# Bounds from the two-particle reduced Hamiltonian: 6 electrons in 5 orbitals of H₂ beside the allyl anion, 4.15 Å apart

H₂ beside the allyl anion, stacked in parallel 4.15 Å apart (atoms 1 to 2 are the first one's). Bond lengths in Å: H1–H2 0.78; C3–C4, C4–C5 1.37. We keep 6 electrons in 5 localized RHF/cc-pVDZ orbitals, and freeze the other 20. Filled in the mean field: 1 = σ(H1–H2), 2 = π(C3–C4), 3 = π(C4–C5). Empty: 4 = π*(C3–C4–C5), 5 = σ*(H1–H2).

H = Σ h_pq E_pq + ½ Σ (pq|rs) (E_pq E_rs − δ_qr E_ps), where E_pq = a†_p↑ a_q↑ + a†_p↓ a_q↓. It is defined by these rounded integrals, in units of 10 millihartree, with h_pq = h_qp and (pq|rs) = (qp|rs) = (rs|pq). Any others are zero.
h11 = −161, h22 = −129, h33 = −129, h44 = −104, h55 = −93, h23 = −11, h24 = 5, h34 = 5
(11|11) = 65, (11|22) = 13, (11|33) = 13, (11|44) = 13, (11|55) = 61, (22|22) = 45, (22|33) = 25, (22|44) = 38, (22|55) = 13, (33|33) = 45, (33|44) = 38, (33|55) = 13, (44|44) = 47, (44|55) = 12, (55|55) = 63
(15|15) = 16, (23|23) = 1, (24|24) = 9, (34|34) = 9
(11|25) = 1, (11|35) = −1, (22|23) = 1, (22|24) = 5, (22|25) = −1, (22|34) = −6, (33|23) = 1, (33|24) = −6, (33|34) = 5, (33|35) = 1, (44|23) = 3, (44|24) = −5, (44|34) = −5, (55|25) = 1, (55|35) = −1
(23|24) = −3, (23|34) = −3, (24|34) = 1

Proved bounds are rounded outwards, and the gaps between them come from the printed numbers. Means, estimates and other approximate numbers below are rounded one at a time, so a list of them can miss its exact total in the last digit, and one that shows as zero may just be small. The bounds and gains that are used to compare choices come from unrounded coefficients, so a proof with rounded ones can differ from them. Choices that are combined are tuned again together, so their gains do not simply add.

The aim is to bound the lowest energy E of 6 electrons from below, with a proof that diagonalizes only a two-particle matrix.

## A trial state

H is small enough to diagonalize numerically, so we use the ground state and its energy to choose a short trial state, allowing up to nine configurations and 36 determinants in all. For an upper bound, mix these configurations, where |22↑↓0⟩ means a†_1↑ a†_1↓ a†_2↑ a†_2↓ a†_3↑ a†_4↓ acting on the vacuum, and so on:
φ1 = |22200⟩
φ2 = |02202⟩
φ3 = |22020⟩ + |20220⟩
φ4 = |22↑↓0⟩ − |22↓↑0⟩ + |2↑2↓0⟩ − |2↓2↑0⟩
The determinant |22200⟩ has the energy −2·161 − 2·129 − 2·129 + 65 + 45 + 45 + 4·13 + 4·13 + 4·25 − 2·1 = −481. By the Slater–Condon rules, the lower triangle of ⟨φi|H + 481|φj⟩ is
φ1: 0
φ2: 16, 134
φ3: 18, 0, 178
φ4: 4, 0, −24, 212
Take ψ = 50 φ1 − 6 φ2 − 5 φ3 − φ4. Then ⟨ψ|H + 481|ψ⟩ = −9754 and ⟨ψ|ψ⟩ = 2590, so E ≤ −481 − 9754/2590 ≤ −484.76.

## Putting every pair in the lowest pair state

Each of N particles belongs to N − 1 pairs, so H is the sum over all pairs of M/(N − 1), where M = h(1) + h(2) + (N − 1) v(1, 2) is Coleman's reduced Hamiltonian for two particles, and v is the repulsion. If M's lowest eigenvalue is m, then M − m is a sum of projectors on pair states, each of which contributes the square of an operator that removes a pair. There are N(N − 1)/2 pairs, so E ≥ N m/2.

Write s12 for the singlet pair state of orbitals 1 and 2, t12 for their triplets, and so on. The diagonal of M is 2 h_pp + (N − 1)(pp|pp) for s_pp, and h_pp + h_qq + (N − 1)((pp|qq) ± (pq|pq)) for s_pq and t_pq. All eigenvalues below include the off-diagonal elements too, and were bounded in exact arithmetic.

With N = 6 electrons, the diagonal is
s11 3, s12 −225, s13 −225, s14 −200, s15 131, s22 −33, s23 −128, s24 2, s25 −157, s33 −33, s34 2, s35 −157, s44 27, s45 −137, s55 129
t12 −225, t13 −225, t14 −200, t15 −29, t23 −138, t24 −88, t25 −157, t34 −88, t35 −157, t45 −137
Its lowest singlet and triplet eigenvalues are at least −237.34 and −237.34, so E ≥ −3·237.34 = −712.02.

The same can be done with the 4 holes. The completely filled state has the energy −81. Holes repel each other as electrons do, and their one-particle matrix is minus the Fock matrix of that state, h′_pq = −h_pq − Σ_r (2 (pq|rr) − (pr|rq)):
h′11 = −88, h′22 = −84, h′33 = −84, h′44 = −127, h′55 = −152, h′23 = 4, h′24 = 4, h′25 = −2, h′34 = 4, h′35 = 2

With N = 4 holes, the diagonal is
s11 19, s12 −133, s13 −133, s14 −176, s15 −9, s22 −33, s23 −90, s24 −70, s25 −197, s33 −33, s34 −70, s35 −197, s44 −113, s45 −243, s55 −115
t12 −133, t13 −133, t14 −176, t15 −105, t23 −96, t24 −124, t25 −197, t34 −124, t35 −197, t45 −243
Its lowest singlet and triplet eigenvalues are at least −243.7 and −243.71, so E ≥ −81 − 2·243.71 = −568.42.

Holes do better, so go on with holes. The bound is still about 83.7 below the upper bound.

## Limits on how the pairs can be distributed

From now on let s12 and t12 also stand for the mean numbers of hole pairs in those states, and n1 for the mean number of holes in orbital 1. Counting pairs gives 3 n1 = 2 s11 + Σ_q (s1q + t1q), over q ≠ 1. The bound lets all 6 pairs sit in one state, which fermions can't do. None of these quantities can be negative:
- 3 − Σ s, summed over all singlet states, which is half the excess of the total spin squared over its least value.
- 1 − n_p + s_pp, 2 − n_p − n_q + 2 s_pq and 6 − 3 n_p − 3 n_q + 2 t_pq, from squaring the operators that add a pair of holes (the D condition).
- n_p − 2 s_pp, n_p + s_pq − t_pq and 3 n_p − 3 s_pq − t_pq, from squaring the operators that flip a spin in p, or move a particle from p to q without or with a spin matrix (the G condition).
Subtracting any positive multiples of them from H only lowers it, and changes only the diagonal of M and a constant. Subtracting x s_pq or x t_pq lowers that element by 3x, and subtracting x n_p lowers each element by x for each of its particles in p.

Optimizing all 71 quantities together shows that they could raise the bound to about −492.16 (computed, not proved), and we look for a short proof that comes close to that. We add a few quantities at a time, and stop when the rest would close little of the gap to the upper bound.

## Round 1

The bound so far would be reached by about these numbers of pairs, after sharing out any under 0.1 among the rest:
t45 = 6
They imply n ≈ (0.00, 0.00, 0.00, 2.00, 2.00), against (0.03, 0.02, 0.02, 1.96, 1.97) in ψ. By itself a quantity can help only if it is negative for these numbers, and it can be used most heavily if it is nearly zero in ψ. Each table has a selection of the quantities not yet subtracted. Of those that are clearly negative, it has up to seven that are most negative compared with their effect on M, and any with Σ s. Of those that are clearly positive, it has the one that is smallest in ψ. The last column is what each quantity would add alone, with the best multiples (computed, not proved).

| quantity | for these numbers | in ψ | gain |
| --- | --- | --- | --- |
| 3 − Σ s | 3.00 | 0.00 | 0.0 |
| 1 − n4 + s44 | −1.00 | 0.02 | 38.9 |
| 1 − n5 + s55 | −1.00 | 0.01 | 58.5 |
| 2 − n4 − n5 + 2 s45 | −2.00 | 0.00 | 0.0 |
| n4 + s45 − t45 | −4.00 | 0.03 | 0.0 |
| n5 + s45 − t45 | −4.00 | 0.04 | 0.0 |

Optimizing these together, and leaving out those that add little, leads us to subtract
37.4(1 − n4 + s44) + 39.8(1 − n5 + s55)

This leaves the constant 77.2 to pay, and the diagonal of M becomes
s11 19, s12 −133, s13 −133, s14 −138.6, s15 30.8, s22 −33, s23 −90, s24 −32.6, s25 −157.2, s33 −33, s34 −32.6, s35 −157.2, s44 −150.4, s45 −165.8, s55 −154.8
t12 −133, t13 −133, t14 −138.6, t15 −65.2, t23 −96, t24 −86.6, t25 −157.2, t34 −86.6, t35 −157.2, t45 −165.8
Its lowest singlet and triplet eigenvalues are at least −168.14 and −168.08, so E ≥ −81 − 2·168.14 − 77.2 = −494.48.

## Round 2

The bound so far would be reached by about these numbers of pairs, after sharing out any under 0.1 among the rest:
s25 = 0.44, s35 = 0.44, s44 = 0.4, s45 = 3.46, s55 = 1.26
They imply n ≈ (0.00, 0.15, 0.15, 1.42, 2.29).

| quantity | for these numbers | in ψ | gain |
| --- | --- | --- | --- |
| 3 − Σ s | −3.00 | 0.00 | 0.1 |
| 6 − 3 n2 − 3 n5 + 2 t25 | −1.30 | 0.08 | 0.6 |
| n2 + s25 − t25 | 0.59 | 0.00 | 0.0 |
| 3 n2 − 3 s25 − t25 | −0.88 | 0.00 | 0.0 |
| 6 − 3 n3 − 3 n5 + 2 t35 | −1.30 | 0.08 | 0.6 |
| 6 − 3 n4 − 3 n5 + 2 t45 | −5.12 | 0.00 | 0.0 |
| 3 n4 − 3 s45 − t45 | −6.12 | 0.08 | 0.1 |
| 3 n5 − 3 s45 − t45 | −3.52 | 0.12 | 0.0 |

Optimizing these together with the ones subtracted earlier, and leaving out those that add little, leads us to subtract, in all,
23.4(1 − n4 + s44) + 53.3(1 − n5 + s55) + 3.2(6 − 3 n2 − 3 n5 + 2 t25) + 2(n2 + s25 − t25) + 1.5(6 − 3 n3 − 3 n5 + 2 t35)

This leaves the constant 104.9 to pay, and the diagonal of M becomes
s11 19, s12 −125.4, s13 −128.5, s14 −152.6, s15 58.4, s22 −17.8, s23 −77.9, s24 −39, s25 −128, s33 −24, s34 −42.1, s35 −125.1, s44 −136.4, s45 −152.2, s55 −140.1
t12 −125.4, t13 −128.5, t14 −152.6, t15 −37.6, t23 −83.9, t24 −93, t25 −135.2, t34 −96.1, t35 −134.1, t45 −152.2
Its lowest singlet and triplet eigenvalues are at least −153.75 and −153.76, so E ≥ −81 − 2·153.76 − 104.9 = −493.42.

## Round 3

The bound so far would be reached by about these numbers of pairs, after sharing out any under 0.1 among the rest:
s44 = 0.83, s55 = 1.04, t25 = 0.12, t35 = 0.11, t45 = 3.9
They imply n ≈ (0.00, 0.04, 0.04, 1.85, 2.07).

| quantity | for these numbers | in ψ | gain |
| --- | --- | --- | --- |
| 3 − Σ s | 1.13 | 0.00 | 0.0 |
| 6 − 3 n1 − 3 n5 + 2 t15 | −0.21 | 0.00 | 0.3 |
| 2 − n2 − n5 + 2 s25 | −0.11 | 0.03 | 0.0 |
| 2 − n3 − n5 + 2 s35 | −0.11 | 0.03 | 0.0 |
| n3 + s35 − t35 | −0.07 | 0.00 | 0.0 |
| 2 − n4 − n5 + 2 s45 | −1.92 | 0.00 | 0.2 |
| n4 + s45 − t45 | −2.05 | 0.03 | 0.2 |
| n5 + s45 − t45 | −1.83 | 0.04 | 0.1 |

Optimizing these together with the ones subtracted earlier, and leaving out those that add little, leads us to subtract, in all,
5.5(3 − Σ s) + 23.7(1 − n4 + s44) + 58.9(1 − n5 + s55) + 4.2(6 − 3 n1 − 3 n5 + 2 t15) + 2.9(n4 + s45 − t45)

This leaves the constant 124.3 to pay, and the diagonal of M becomes
s11 60.7, s12 −103.9, s13 −103.9, s14 −126.1, s15 91.6, s22 −16.5, s23 −73.5, s24 −32.7, s25 −109, s33 −16.5, s34 −32.7, s35 −109, s44 −126, s45 −142.9, s55 −132.2
t12 −120.4, t13 −120.4, t14 −142.6, t15 −46.1, t23 −96, t24 −103.2, t25 −125.5, t34 −103.2, t35 −125.5, t45 −142
Its lowest singlet and triplet eigenvalues are at least −143.86 and −143.77, so E ≥ −81 − 2·143.86 − 124.3 = −493.02.

## Where the slack is

As we saw, all the quantities together give about −492.16. They only change the diagonal of M. The full D, Q and G conditions, whose squares also mix different orbitals, would give about −484.99 with the same limit on the spin (both computed, not proved).

The lower bound is at most 8.26 below the upper bound. Evaluating each nonnegative part in ψ shows where that slack lies.

| part | slack |
| --- | --- |
| 5.5(3 − Σ s) | 0.00 |
| 23.7(1 − n4 + s44) | 0.46 |
| 58.9(1 − n5 + s55) | 0.82 |
| 4.2(6 − 3 n1 − 3 n5 + 2 t15) | 0.00 |
| 2.9(n4 + s45 − t45) | 0.08 |
| the pairs above the lowest eigenvalue of M | 6.90 |

## Result

So −493.02 ≤ E ≤ −484.76 is proved for this Hamiltonian. The window is 8.26 wide (about 83 millihartree). Diagonalizing in floating point gives E ≈ −484.93, which isn't part of the proof.

# The same method for 6 electrons in 5 orbitals of H₂ beside the allyl anion, 1.95 Å apart

H₂ beside the allyl anion, stacked in parallel 1.95 Å apart (atoms 1 to 2 are the first one's). Bond lengths in Å: H1–H2 0.78; C3–C4, C4–C5 1.37. We keep 6 electrons in 5 localized RHF/cc-pVDZ orbitals, and freeze the other 20. Filled in the mean field: 1 = σ(H1–H2), 2 = π(C3–C4), 3 = π(C4–C5). Empty: 4 = πy*(C3–C4–C5), 5 = σ*(H1–H2).

H = Σ h_pq E_pq + ½ Σ (pq|rs) (E_pq E_rs − δ_qr E_ps), where E_pq = a†_p↑ a_q↑ + a†_p↓ a_q↓. It is defined by these rounded integrals, in units of 10 millihartree, with h_pq = h_qp and (pq|rs) = (qp|rs) = (rs|pq). Any others are zero.
h11 = −195, h22 = −152, h33 = −152, h44 = −128, h55 = −124, h12 = −7, h13 = −7, h14 = 1, h23 = −11, h24 = 8, h25 = −4, h34 = 8, h35 = 4
(11|11) = 65, (11|22) = 24, (11|33) = 24, (11|44) = 24, (11|55) = 60, (22|22) = 45, (22|33) = 25, (22|44) = 38, (22|55) = 26, (33|33) = 45, (33|44) = 38, (33|55) = 26, (44|44) = 47, (44|55) = 25, (55|55) = 60
(12|12) = 1, (13|13) = 1, (15|15) = 15, (23|23) = 1, (24|24) = 8, (25|25) = 2, (34|34) = 8, (35|35) = 2, (45|45) = 1
(11|14) = 1, (11|24) = −1, (11|25) = 5, (11|34) = −1, (11|35) = −5, (22|12) = 1, (22|15) = 2, (22|23) = 1, (22|24) = 5, (22|25) = −4, (22|34) = −6, (22|45) = −3, (33|13) = 1, (33|15) = −2, (33|23) = 1, (33|24) = −6, (33|34) = 5, (33|35) = 4, (33|45) = 3, (44|14) = −1, (44|23) = 4, (44|24) = −5, (44|25) = −2, (44|34) = −5, (44|35) = 2, (55|14) = 1, (55|24) = −1, (55|25) = 5, (55|34) = −1, (55|35) = −5
(12|15) = 2, (13|15) = −2, (15|24) = 1, (15|34) = −1, (23|24) = −2, (23|34) = −2, (24|25) = −2, (24|34) = 1, (24|45) = −2, (25|35) = −1, (25|45) = 1, (34|35) = 2, (34|45) = 2, (35|45) = 1

The aim is to bound the lowest energy E of 6 electrons from below, with a proof that diagonalizes only a two-particle matrix.

## A trial state

H is small enough to diagonalize numerically, so we use the ground state and its energy to choose a short trial state, allowing up to nine configurations and 36 determinants in all. For an upper bound, mix these configurations, where |220↑↓⟩ means a†_1↑ a†_1↓ a†_2↑ a†_2↓ a†_4↑ a†_5↓ acting on the vacuum, and so on:
φ1 = |22200⟩
φ2 = |02202⟩
φ3 = |22020⟩ + |20220⟩
φ4 = |220↑↓⟩ − |220↓↑⟩ − |202↑↓⟩ + |202↓↑⟩
φ5 = |22↑↓0⟩ − |22↓↑0⟩ + |2↑2↓0⟩ − |2↓2↑0⟩
φ6 = |↑22↓0⟩ − |↓22↑0⟩
The determinant |22200⟩ has the energy −2·195 − 2·152 − 2·152 + 65 + 45 + 45 + 4·24 + 4·24 + 4·25 − 2·1 − 2·1 − 2·1 = −557. By the Slater–Condon rules, the lower triangle of ⟨φi|H + 557|φj⟩ is
φ1: 0
φ2: 15, 149
φ3: 16, 0, 182
φ4: 8, 0, −16, 444
φ5: 4, 0, −28, 0, 208
φ6: 4, 0, 0, 0, 24, 136
Take ψ = 50 φ1 − 5 φ2 − 5 φ3 − φ4 − φ5 − φ6. Then ⟨ψ|H + 557|ψ⟩ = −8429 and ⟨ψ|ψ⟩ = 2585, so E ≤ −557 − 8429/2585 ≤ −560.26.

## Putting every pair in the lowest pair state

All eigenvalues below include the off-diagonal elements too, and were bounded in exact arithmetic.

With N = 6 electrons, the diagonal is
s11 −65, s12 −222, s13 −222, s14 −203, s15 56, s22 −79, s23 −174, s24 −50, s25 −136, s33 −79, s34 −50, s35 −136, s44 −21, s45 −122, s55 52
t12 −232, t13 −232, t14 −203, t15 −94, t23 −184, t24 −130, t25 −156, t34 −130, t35 −156, t45 −132
Its lowest singlet and triplet eigenvalues are at least −237.7 and −244.37, so E ≥ −3·244.37 = −733.11.

The same can be done with the 4 holes. The completely filled state has the energy −78. Holes repel each other as electrons do, and their one-particle matrix is minus the Fock matrix of that state, h′_pq = −h_pq − Σ_r (2 (pq|rr) − (pr|rq)):
h′11 = −117, h′22 = −107, h′33 = −107, h′44 = −152, h′55 = −190, h′12 = 6, h′13 = 6, h′14 = −3, h′23 = 1, h′24 = 7, h′25 = −3, h′34 = 7, h′35 = 3

With N = 4 holes, the diagonal is
s11 −39, s12 −149, s13 −149, s14 −197, s15 −82, s22 −79, s23 −136, s24 −121, s25 −213, s33 −79, s34 −121, s35 −213, s44 −163, s45 −264, s55 −200
t12 −155, t13 −155, t14 −197, t15 −172, t23 −142, t24 −169, t25 −225, t34 −169, t35 −225, t45 −270
Its lowest singlet and triplet eigenvalues are at least −268.67 and −270.41, so E ≥ −78 − 2·270.41 = −618.82.

Holes do better, so go on with holes. The bound is still about 58.6 below the upper bound.

## Limits on how the pairs can be distributed

From now on let s12 and t12 also stand for the mean numbers of hole pairs in those states, and n1 for the mean number of holes in orbital 1. Counting pairs gives 3 n1 = 2 s11 + Σ_q (s1q + t1q), over q ≠ 1. None of these quantities can be negative:
- 3 − Σ s, summed over all singlet states, which is half the excess of the total spin squared over its least value.
- 1 − n_p + s_pp, 2 − n_p − n_q + 2 s_pq and 6 − 3 n_p − 3 n_q + 2 t_pq, from squaring the operators that add a pair of holes (the D condition).
- n_p − 2 s_pp, n_p + s_pq − t_pq and 3 n_p − 3 s_pq − t_pq, from squaring the operators that flip a spin in p, or move a particle from p to q without or with a spin matrix (the G condition).
Subtracting x s_pq or x t_pq lowers that element by 3x, and subtracting x n_p lowers each element by x for each of its particles in p.

Optimizing all 71 quantities together shows that they could raise the bound to about −573.57 (computed, not proved), and we look for a short proof that comes close to that.

## Round 1

The bound so far would be reached by about these numbers of pairs, after sharing out any under 0.1 among the rest:
t45 = 6
They imply n ≈ (0.00, 0.00, 0.00, 2.00, 2.00), against (0.02, 0.02, 0.02, 1.96, 1.98) in ψ. The last column is what each quantity would add alone, with the best multiples (computed, not proved).

| quantity | for these numbers | in ψ | gain |
| --- | --- | --- | --- |
| 3 − Σ s | 3.00 | 0.00 | 0.0 |
| 1 − n4 + s44 | −1.00 | 0.02 | 31.8 |
| 1 − n5 + s55 | −1.00 | 0.01 | 24.6 |
| 2 − n4 − n5 + 2 s45 | −2.00 | 0.00 | 0.6 |
| n4 + s45 − t45 | −4.00 | 0.02 | 1.2 |
| n5 + s45 − t45 | −4.00 | 0.04 | 1.2 |

Optimizing these together, and leaving out those that add little, leads us to subtract
10.4(3 − Σ s) + 29.8(1 − n4 + s44) + 18.6(1 − n5 + s55) + 5.5(n4 + s45 − t45)

This leaves the constant 79.6 to pay, and the diagonal of M becomes
s11 −7.8, s12 −117.8, s13 −117.8, s14 −141.5, s15 −32.2, s22 −47.8, s23 −104.8, s24 −65.5, s25 −163.2, s33 −47.8, s34 −65.5, s35 −163.2, s44 −172.6, s45 −206.4, s55 −187.4
t12 −155, t13 −155, t14 −172.7, t15 −153.4, t23 −142, t24 −144.7, t25 −206.4, t34 −144.7, t35 −206.4, t45 −210.6
Its lowest singlet and triplet eigenvalues are at least −211.37 and −211.46, so E ≥ −78 − 2·211.46 − 79.6 = −580.52.

## Round 2

The bound so far would be reached by about these numbers of pairs, after sharing out any under 0.1 among the rest:
s25 = 0.24, s35 = 0.24, s45 = 1.01, s55 = 1.44, t25 = 0.47, t35 = 0.47, t45 = 2.13
They imply n ≈ (0.00, 0.24, 0.24, 1.05, 2.48).

| quantity | for these numbers | in ψ | gain |
| --- | --- | --- | --- |
| n2 − 2 s22 | 0.24 | 0.00 | 0.0 |
| n5 − 2 s55 | −0.40 | 0.00 | 4.6 |
| 2 − n1 − n5 + 2 s15 | −0.48 | 0.00 | 5.4 |
| 6 − 3 n1 − 3 n5 + 2 t15 | −1.44 | 0.00 | 5.4 |
| 6 − 3 n2 − 3 n5 + 2 t25 | −1.21 | 0.06 | 3.4 |
| 3 n2 − 3 s25 − t25 | −0.48 | 0.00 | 0.4 |
| 6 − 3 n3 − 3 n5 + 2 t35 | −1.21 | 0.06 | 3.4 |
| 3 n4 − 3 s45 − t45 | −2.02 | 0.06 | 5.3 |

Optimizing these together with the ones subtracted earlier, and leaving out those that add little, leads us to subtract, in all,
7.1(3 − Σ s) + 19.2(1 − n4 + s44) + 32.2(1 − n5 + s55) + 4.1(6 − 3 n2 − 3 n5 + 2 t25) + 4(6 − 3 n3 − 3 n5 + 2 t35) + 3.8(n4 + s45 − t45)

This leaves the constant 121.3 to pay, and the diagonal of M becomes
s11 −17.7, s12 −115.4, s13 −115.7, s14 −160.3, s15 −4.2, s22 −33.1, s23 −90.4, s24 −72, s25 −122.9, s33 −33.7, s34 −72.3, s35 −123.2, s44 −168.5, s45 −182.2, s55 −162.3
t12 −142.7, t13 −143, t14 −181.6, t15 −115.5, t23 −117.7, t24 −141.3, t25 −180.8, t34 −141.6, t35 −180.5, t45 −186.7
Its lowest singlet and triplet eigenvalues are at least −187.84 and −187.83, so E ≥ −78 − 2·187.84 − 121.3 = −574.98.

## Where the slack is

As we saw, all the quantities together give about −573.57. They only change the diagonal of M. The full D, Q and G conditions, whose squares also mix different orbitals, would give about −560.71 with the same limit on the spin (both computed, not proved).

The lower bound is at most 14.72 below the upper bound.

| part | slack |
| --- | --- |
| 7.1(3 − Σ s) | 0.00 |
| 19.2(1 − n4 + s44) | 0.37 |
| 32.2(1 − n5 + s55) | 0.31 |
| 4.1(6 − 3 n2 − 3 n5 + 2 t25) | 0.25 |
| 4(6 − 3 n3 − 3 n5 + 2 t35) | 0.24 |
| 3.8(n4 + s45 − t45) | 0.09 |
| the pairs above the lowest eigenvalue of M | 13.46 |

## Result

So −574.98 ≤ E ≤ −560.26 is proved for this Hamiltonian. The window is 14.72 wide (about 147 millihartree). Diagonalizing in floating point gives E ≈ −560.49, which isn't part of the proof.

# The same method for 6 electrons in 5 orbitals of H₂ beside the allyl anion, 1.65 Å apart

H₂ beside the allyl anion, stacked in parallel 1.65 Å apart (atoms 1 to 2 are the first one's). Bond lengths in Å: H1–H2 0.78; C3–C4, C4–C5 1.37. We keep 6 electrons in 5 localized RHF/cc-pVDZ orbitals, and freeze the other 20. Filled in the mean field: 1 = σ(H1–H2), 2 = π(C3–C4), 3 = π(C4–C5). Empty: 4 = π*(C3–C4–C5), 5 = σ*(H1–H2).

H = Σ h_pq E_pq + ½ Σ (pq|rs) (E_pq E_rs − δ_qr E_ps), where E_pq = a†_p↑ a_q↑ + a†_p↓ a_q↓. It is defined by these rounded integrals, in units of 10 millihartree, with h_pq = h_qp and (pq|rs) = (qp|rs) = (rs|pq). Any others are zero.
h11 = −204, h22 = −157, h33 = −157, h44 = −135, h55 = −129, h12 = −11, h13 = −11, h14 = 2, h23 = −10, h24 = 8, h25 = −6, h34 = 8, h35 = 6
(11|11) = 65, (11|22) = 27, (11|33) = 27, (11|44) = 28, (11|55) = 60, (22|22) = 45, (22|33) = 25, (22|44) = 38, (22|55) = 29, (33|33) = 45, (33|44) = 38, (33|55) = 29, (44|44) = 47, (44|55) = 29, (55|55) = 60
(12|12) = 1, (13|13) = 1, (15|15) = 15, (23|23) = 1, (24|24) = 8, (25|25) = 2, (34|34) = 8, (35|35) = 2, (45|45) = 1
(11|14) = 1, (11|24) = −2, (11|25) = 6, (11|34) = −2, (11|35) = −6, (22|12) = 1, (22|14) = −1, (22|15) = 3, (22|23) = 1, (22|24) = 5, (22|25) = −4, (22|34) = −6, (22|45) = −3, (33|13) = 1, (33|14) = −1, (33|15) = −3, (33|23) = 1, (33|24) = −6, (33|34) = 5, (33|35) = 4, (33|45) = 3, (44|12) = 1, (44|13) = 1, (44|14) = −1, (44|23) = 4, (44|24) = −5, (44|25) = −2, (44|34) = −5, (44|35) = 2, (55|12) = 1, (55|13) = 1, (55|14) = 1, (55|24) = −1, (55|25) = 6, (55|34) = −1, (55|35) = −6
(12|15) = 3, (12|34) = −1, (13|15) = −3, (13|24) = −1, (15|24) = 2, (15|34) = −2, (15|45) = 1, (23|24) = −2, (23|34) = −2, (24|25) = −2, (24|34) = 1, (24|45) = −2, (25|35) = −1, (25|45) = 1, (34|35) = 2, (34|45) = 2, (35|45) = 1

The aim is to bound the lowest energy E of 6 electrons from below, with a proof that diagonalizes only a two-particle matrix.

## A trial state

H is small enough to diagonalize numerically, so we use the ground state and its energy to choose a short trial state, allowing up to nine configurations and 36 determinants in all. For an upper bound, mix these configurations, where |220↑↓⟩ means a†_1↑ a†_1↓ a†_2↑ a†_2↓ a†_4↑ a†_5↓ acting on the vacuum, and so on:
φ1 = |22200⟩
φ2 = |02202⟩
φ3 = |22020⟩ + |20220⟩
φ4 = |220↑↓⟩ − |220↓↑⟩ − |202↑↓⟩ + |202↓↑⟩
φ5 = |↑2↑↓↓⟩ − |↑2↓↑↓⟩ − |↓2↑↓↑⟩ + |↓2↓↑↑⟩ − |↑↑2↓↓⟩ + |↑↓2↑↓⟩ + |↓↑2↓↑⟩ − |↓↓2↑↑⟩
φ6 = |22002⟩ + |20202⟩
φ7 = |22↑0↓⟩ − |22↓0↑⟩ − |2↑20↓⟩ + |2↓20↑⟩
The determinant |22200⟩ has the energy −2·204 − 2·157 − 2·157 + 65 + 45 + 45 + 4·27 + 4·27 + 4·25 − 2·1 − 2·1 − 2·1 = −571. By the Slater–Condon rules, the lower triangle of ⟨φi|H + 571|φj⟩ is
φ1: 0
φ2: 15, 157
φ3: 16, 0, 182
φ4: 8, 0, −16, 460
φ5: −16, −16, −16, 36, 1036
φ6: 4, 2, 2, −16, 0, 380
φ7: 4, 12, 8, −32, −4, −36, 268
Take ψ = 100 φ1 − 9 φ2 − 9 φ3 − 2 φ4 + φ5 − φ6 − φ7. Then ⟨ψ|H + 571|ψ⟩ = −32785 and ⟨ψ|ψ⟩ = 10273, so E ≤ −571 − 32785/10273 ≤ −574.19.

## Putting every pair in the lowest pair state

All eigenvalues below include the off-diagonal elements too, and were bounded in exact arithmetic.

With N = 6 electrons, the diagonal is
s11 −83, s12 −221, s13 −221, s14 −199, s15 42, s22 −89, s23 −184, s24 −62, s25 −131, s33 −89, s34 −62, s35 −131, s44 −35, s45 −114, s55 42
t12 −231, t13 −231, t14 −199, t15 −108, t23 −194, t24 −142, t25 −151, t34 −142, t35 −151, t45 −124
Its lowest singlet and triplet eigenvalues are at least −244.88 and −244.02, so E ≥ −3·244.88 = −734.64.

The same can be done with the 4 holes. The completely filled state has the energy −60. Holes repel each other as electrons do, and their one-particle matrix is minus the Fock matrix of that state, h′_pq = −h_pq − Σ_r (2 (pq|rr) − (pr|rq)):
h′11 = −128, h′22 = −114, h′33 = −114, h′44 = −161, h′55 = −205, h′12 = 6, h′13 = 6, h′14 = 1, h′24 = 9, h′25 = −3, h′34 = 9, h′35 = 3

With N = 4 holes, the diagonal is
s11 −61, s12 −158, s13 −158, s14 −205, s15 −108, s22 −93, s23 −150, s24 −137, s25 −226, s33 −93, s34 −137, s35 −226, s44 −181, s45 −276, s55 −230
t12 −164, t13 −164, t14 −205, t15 −198, t23 −156, t24 −185, t25 −238, t34 −185, t35 −238, t45 −282
Its lowest singlet and triplet eigenvalues are at least −282 and −283.15, so E ≥ −60 − 2·283.15 = −626.3.

Holes do better, so go on with holes. The bound is still about 52.1 below the upper bound.

## Limits on how the pairs can be distributed

From now on let s12 and t12 also stand for the mean numbers of hole pairs in those states, and n1 for the mean number of holes in orbital 1. Counting pairs gives 3 n1 = 2 s11 + Σ_q (s1q + t1q), over q ≠ 1. None of these quantities can be negative:
- 3 − Σ s, summed over all singlet states, which is half the excess of the total spin squared over its least value.
- 1 − n_p + s_pp, 2 − n_p − n_q + 2 s_pq and 6 − 3 n_p − 3 n_q + 2 t_pq, from squaring the operators that add a pair of holes (the D condition).
- n_p − 2 s_pp, n_p + s_pq − t_pq and 3 n_p − 3 s_pq − t_pq, from squaring the operators that flip a spin in p, or move a particle from p to q without or with a spin matrix (the G condition).
Subtracting x s_pq or x t_pq lowers that element by 3x, and subtracting x n_p lowers each element by x for each of its particles in p.

Optimizing all 71 quantities together shows that they could raise the bound to about −590.37 (computed, not proved), and we look for a short proof that comes close to that.

## Round 1

The bound so far would be reached by about these numbers of pairs, after sharing out any under 0.1 among the rest:
t45 = 6
They imply n ≈ (0.00, 0.00, 0.00, 2.00, 2.00), against (0.02, 0.02, 0.02, 1.97, 1.98) in ψ. The last column is what each quantity would add alone, with the best multiples (computed, not proved).

| quantity | for these numbers | in ψ | gain |
| --- | --- | --- | --- |
| 3 − Σ s | 3.00 | 0.00 | 0.0 |
| 1 − n4 + s44 | −1.00 | 0.02 | 18.7 |
| 1 − n5 + s55 | −1.00 | 0.01 | 13.8 |
| 2 − n4 − n5 + 2 s45 | −2.00 | 0.00 | 0.4 |
| n4 + s45 − t45 | −4.00 | 0.02 | 0.8 |
| n5 + s45 − t45 | −4.00 | 0.04 | 0.8 |

Optimizing these together, and leaving out those that add little, leads us to subtract
12.4(3 − Σ s) + 27.2(1 − n4 + s44) + 12.9(1 − n5 + s55) + 6.8(n4 + s45 − t45)

This leaves the constant 77.3 to pay, and the diagonal of M becomes
s11 −23.8, s12 −120.8, s13 −120.8, s14 −147.4, s15 −57.9, s22 −55.8, s23 −112.8, s24 −79.4, s25 −175.9, s33 −55.8, s34 −79.4, s35 −175.9, s44 −184.6, s45 −225.9, s55 −205.7
t12 −164, t13 −164, t14 −184.6, t15 −185.1, t23 −156, t24 −164.6, t25 −225.1, t34 −164.6, t35 −225.1, t45 −228.3
Its lowest singlet and triplet eigenvalues are at least −231.81 and −231.7, so E ≥ −60 − 2·231.81 − 77.3 = −600.92.

## Round 2

The bound so far would be reached by about these numbers of pairs, after sharing out any under 0.1 among the rest:
s25 = 0.24, s35 = 0.25, s45 = 1.01, s55 = 1.47, t25 = 0.47, t35 = 0.47, t45 = 2.09
They imply n ≈ (0.00, 0.24, 0.24, 1.03, 2.49).

| quantity | for these numbers | in ψ | gain |
| --- | --- | --- | --- |
| n2 − 2 s22 | 0.24 | 0.00 | 0.0 |
| n5 − 2 s55 | −0.45 | 0.00 | 7.1 |
| 2 − n1 − n5 + 2 s15 | −0.49 | 0.00 | 8.2 |
| 6 − 3 n1 − 3 n5 + 2 t15 | −1.47 | 0.01 | 8.2 |
| 6 − 3 n2 − 3 n5 + 2 t25 | −1.24 | 0.05 | 4.2 |
| 6 − 3 n3 − 3 n5 + 2 t35 | −1.25 | 0.05 | 4.2 |
| 3 n3 − 3 s35 − t35 | −0.50 | 0.00 | 0.5 |
| 3 n4 − 3 s45 − t45 | −2.02 | 0.05 | 8.3 |

Optimizing these together with the ones subtracted earlier, and leaving out those that add little, leads us to subtract, in all,
3(3 − Σ s) + 11.4(1 − n4 + s44) + 28.2(1 − n5 + s55) + 6.1(6 − 3 n2 − 3 n5 + 2 t25) + 6.2(6 − 3 n3 − 3 n5 + 2 t35) + 1.7(n4 + s45 − t45)

This leaves the constant 122.4 to pay, and the diagonal of M becomes
s11 −52, s12 −130.7, s13 −130.4, s14 −186.3, s15 −33.9, s22 −47.4, s23 −104.1, s24 −100, s25 −133.6, s33 −46.8, s34 −99.7, s35 −133.3, s44 −186.8, s45 −197.3, s55 −175.4
t12 −145.7, t13 −145.4, t14 −195.3, t15 −132.9, t23 −119.1, t24 −157, t25 −191.2, t34 −156.7, t35 −191.5, t45 −202.1
Its lowest singlet and triplet eigenvalues are at least −204.71 and −204.7, so E ≥ −60 − 2·204.71 − 122.4 = −591.82.

## Where the slack is

As we saw, all the quantities together give about −590.37. They only change the diagonal of M. The full D, Q and G conditions, whose squares also mix different orbitals, would give about −574.66 with the same limit on the spin (both computed, not proved).

The lower bound is at most 17.63 below the upper bound.

| part | slack |
| --- | --- |
| 3(3 − Σ s) | 0.00 |
| 11.4(1 − n4 + s44) | 0.18 |
| 28.2(1 − n5 + s55) | 0.23 |
| 6.1(6 − 3 n2 − 3 n5 + 2 t25) | 0.32 |
| 6.2(6 − 3 n3 − 3 n5 + 2 t35) | 0.33 |
| 1.7(n4 + s45 − t45) | 0.03 |
| the pairs above the lowest eigenvalue of M | 16.54 |

## Result

So −591.82 ≤ E ≤ −574.19 is proved for this Hamiltonian. The window is 17.63 wide (about 176 millihartree). Diagonalizing in floating point gives E ≈ −574.40, which isn't part of the proof.